Choosing moments to bound the energy of a C₉H₉ cation with one heptagon in the Hubbard model

The neutral parent is C₉H₉, with the SMILES [CH2]C1=CC=CC(=C)C=C1. Its nine carbons, numbered in that order, have one π orbital each, and the nine bonds are 1–2–…–7, 8–9, 2–9 and 6–8. The Hamiltonian is H = −t Σ hᵢⱼ + U Σ nᵢ↑nᵢ↓, where hᵢⱼ = Σσ (c†ᵢσ cⱼσ + h.c.) hops along a bond. Here t = 1 and U = 8, so energies are in units of t.

E₀ is the lowest energy of this finite lattice model with eight π electrons. Which of 10 families of constraints raise a lower bound on it most?

Bounds are rounded outwards (lower ones down, upper ones up), and in the table of candidates, shares between 1.5% and 2% are rounded down. Unless stated otherwise, gaps and percentages come from the printed numbers.

The Hückel levels are −2.152, −1.618, −1.268, −0.421, 0, 0.618, 0.896, 1.945 and 2, so eight free electrons close a shell below a gap of 0.421, at a total of −10.92. With the interaction, the best determinant found, with Sᶻ = 1, gives E₀ ≤ −3.234, and a Lanczos vector of spin 0 over 15,876 determinants gives E₀ ≤ −4.527. Their difference, 1.293, serves as the correlation energy.

A ground state makes the matrix ⟨A†B⟩ positive semidefinite for A, B in any list of operators, and has ⟨A†(Σnᵢ − 8)⟩ = 0, so the least ⟨H⟩ under these conditions is a lower bound. The first list has 1, cᵢσ, nᵢ, nᵢ↑nᵢ↓, cᵢ↑cᵢ↓, the spins Sᵢ and their adjoints. Averaging over spin rotations and the symmetry (1↔7, 2↔6, 3↔5, 8↔9) leaves 146 unknown moments, and the bound is −10.918, which up to rounding is no better than dropping the interaction. No state has the optimal moments found. They make atom 2 empty, single and double with probabilities p₀ = 0.012, p₁ = 0.988 and p₂ = 0.000, for which Cauchy–Schwarz limits √(⟨h₁₂⟩² + ⟨h₂₃⟩² + ⟨h₂₉⟩²) to √(8p₁)(√p₀ + √p₂) = 0.31, yet they have √(1.467² + 0.995² + 0.848²) = 1.96.

At atom 2 the equations of motion are
  [c₂↑, H] = −c₁↑ − c₃↑ − c₉↑ + 8n₂↓c₂↑,
  [n₂↓c₂↑, H] = 8n₂↓c₂↑ − (n₂↓c₁↑ − S⁻₂c₁↓ + c†₁↓c₂↑c₂↓) − (n₂↓c₃↑ − S⁻₂c₃↓ + c†₃↓c₂↑c₂↓) − (n₂↓c₉↑ − S⁻₂c₉↓ + c†₉↓c₂↑c₂↓).
They suggest some of these 10 candidates, each taken together with adjoints, spin-rotated images and i ↔ j:
- Hubbard operators: nᵢ↓cᵢ↑ on the 9 atoms
- bond hops: c†ᵢσ cⱼσ′ on the 9 bonds
- bond pairs: cᵢσ cⱼσ′ on the 9 bonds
- spin-dressed electrons: Sᶻᵢcⱼ↑ + S⁻ᵢcⱼ↓ on the 9 bonds
- pair-dressed holes: c†ⱼ↓cᵢ↑cᵢ↓ on the 9 bonds
- electron triples: cᵢ↑cᵢ↓cⱼ↑ on the 9 bonds
- spin twists: Sᵢ×Sⱼ on the 9 bonds
- distant charge dressings: nᵢcₖ↑ on the 11 pairs i, k two bonds apart
- distant pairs: cᵢσ cₖσ′ on the 11 pairs i, k two bonds apart
- two-site density matrices: ρ ⪰ 0 on the 9 bonds

Each round tries every candidate left. The table gives the share of the remaining gap that it closes, and the best is kept. A row ends when its family is kept. We stop after six rounds. Figures for sets whose bounds aren't printed use unrounded values.

candidate | round 1 | round 2 | round 3 | round 4 | round 5 | round 6
Hubbard operators | 77%
bond hops | 69% | 1% | 1% | 3% | 4% | 1%
bond pairs | 47% | 0% | <0.1% | 0% | 1.5% | 3%
spin-dressed electrons | 0% | 52%
pair-dressed holes | 49% | 3% | 4% | 15%
electron triples | 0% | 0% | <0.1% | 1% | 6% | 8%
spin twists | 0% | 0% | 1% | 4% | 4% | 0%
distant charge dressings | 0% | 7% | 2% | 2% | 2% | 3%
distant pairs | 0% | 0% | 3% | 7% | 8%
two-site density matrices | 49% | 33% | 7%

round | added | moments | largest block | seconds for the kept set | E₀ ≥ | gap/correlation energy
1 | Hubbard operators | 202 | 10 | 0.07 | −6.010 | 115%
2 | spin-dressed electrons | 399 | 19 | 0.2 | −5.243 | 55%
3 | two-site density matrices | 399 | 19 | 0.2 | −5.194 | 52%
4 | pair-dressed holes | 696 | 28 | 0.6 | −5.096 | 44%
5 | distant pairs | 778 | 28 | 0.8 | −5.051 | 41%
6 | electron triples | 831 | 28 | 0.9 | −5.009 | 37%

The spin-dressed electrons work together with the Hubbard operators: they raise the bound by under 0.001 in round 1, but by 0.767 in round 2. Once the Hubbard operators are in, the gain from bond hops falls from 4.378 to 0.020. Leaving one family out of the final set multiplies its gap by 1.84 (Hubbard operators), 1.84 (spin-dressed electrons), 1.26 (two-site density matrices), 1.27 (pair-dressed holes), 1.11 (distant pairs) and 1.09 (electron triples).

Here are some uncertified moments of the optima found, beside the symmetry-averaged trial state's. Spin correlations are left out where the energy needn't fix them yet.

moment | round 1 | round 2 | round 6 | trial state
⟨n₁⟩ | 0.956 | 0.945 | 0.940 | 0.953
⟨n₂⟩ | 0.834 | 0.854 | 0.856 | 0.863
⟨n₃⟩ | 0.883 | 0.876 | 0.870 | 0.846
⟨n₄⟩ | 0.881 | 0.876 | 0.886 | 0.860
⟨n₈⟩ | 0.886 | 0.888 | 0.891 | 0.909
⟨n₁↑n₁↓⟩ | 0.013 | 0.014 | 0.015 | 0.013
⟨n₂↑n₂↓⟩ | 0.031 | 0.036 | 0.041 | 0.040
⟨n₃↑n₃↓⟩ | 0.021 | 0.027 | 0.031 | 0.029
⟨n₄↑n₄↓⟩ | 0.026 | 0.030 | 0.035 | 0.033
⟨n₈↑n₈↓⟩ | 0.022 | 0.028 | 0.033 | 0.033
⟨h₁₂⟩ | 0.855 | 0.749 | 0.720 | 0.636
⟨h₂₃⟩ | 0.808 | 0.777 | 0.803 | 0.764
⟨h₂₉⟩ | 0.807 | 0.768 | 0.770 | 0.654
⟨h₃₄⟩ | 0.889 | 0.853 | 0.870 | 0.842
⟨h₈₉⟩ | 0.893 | 0.862 | 0.901 | 0.857
⟨S₁·S₂⟩ | – | −0.356 | −0.326 | −0.285
⟨S₂·S₃⟩ | – | −0.277 | −0.255 | −0.244
⟨S₂·S₉⟩ | – | −0.286 | −0.245 | −0.208
⟨S₃·S₄⟩ | – | −0.364 | −0.349 | −0.317
⟨S₈·S₉⟩ | – | −0.403 | −0.414 | −0.444

With the multipliers checked in interval arithmetic, the families kept give −5.009 ≤ E₀ ≤ −4.527. For other values of U, here is the bracket with the first list and Hubbard operators, and the share of it that one more family closes.

U | 1 | 2 | 4 | 16
E₀ ≤ | −9.295 | −8.016 | −6.252 | −3.381
E₀ ≥ | −9.490 | −8.522 | −7.257 | −5.098
bond hops | 0% | 0.2% | 2% | 1%
bond pairs | 0% | 0% | 0% | 0%
spin-dressed electrons | 53% | 52% | 51% | 54%
pair-dressed holes | 10% | 7% | 4% | 1%
electron triples | 0% | 0% | 0% | 0%
spin twists | 0% | 0% | 0% | 0%
distant charge dressings | 19% | 13% | 8% | 9%
distant pairs | 0% | 0% | 0% | 0%
two-site density matrices | 1% | 1% | 9% | 60%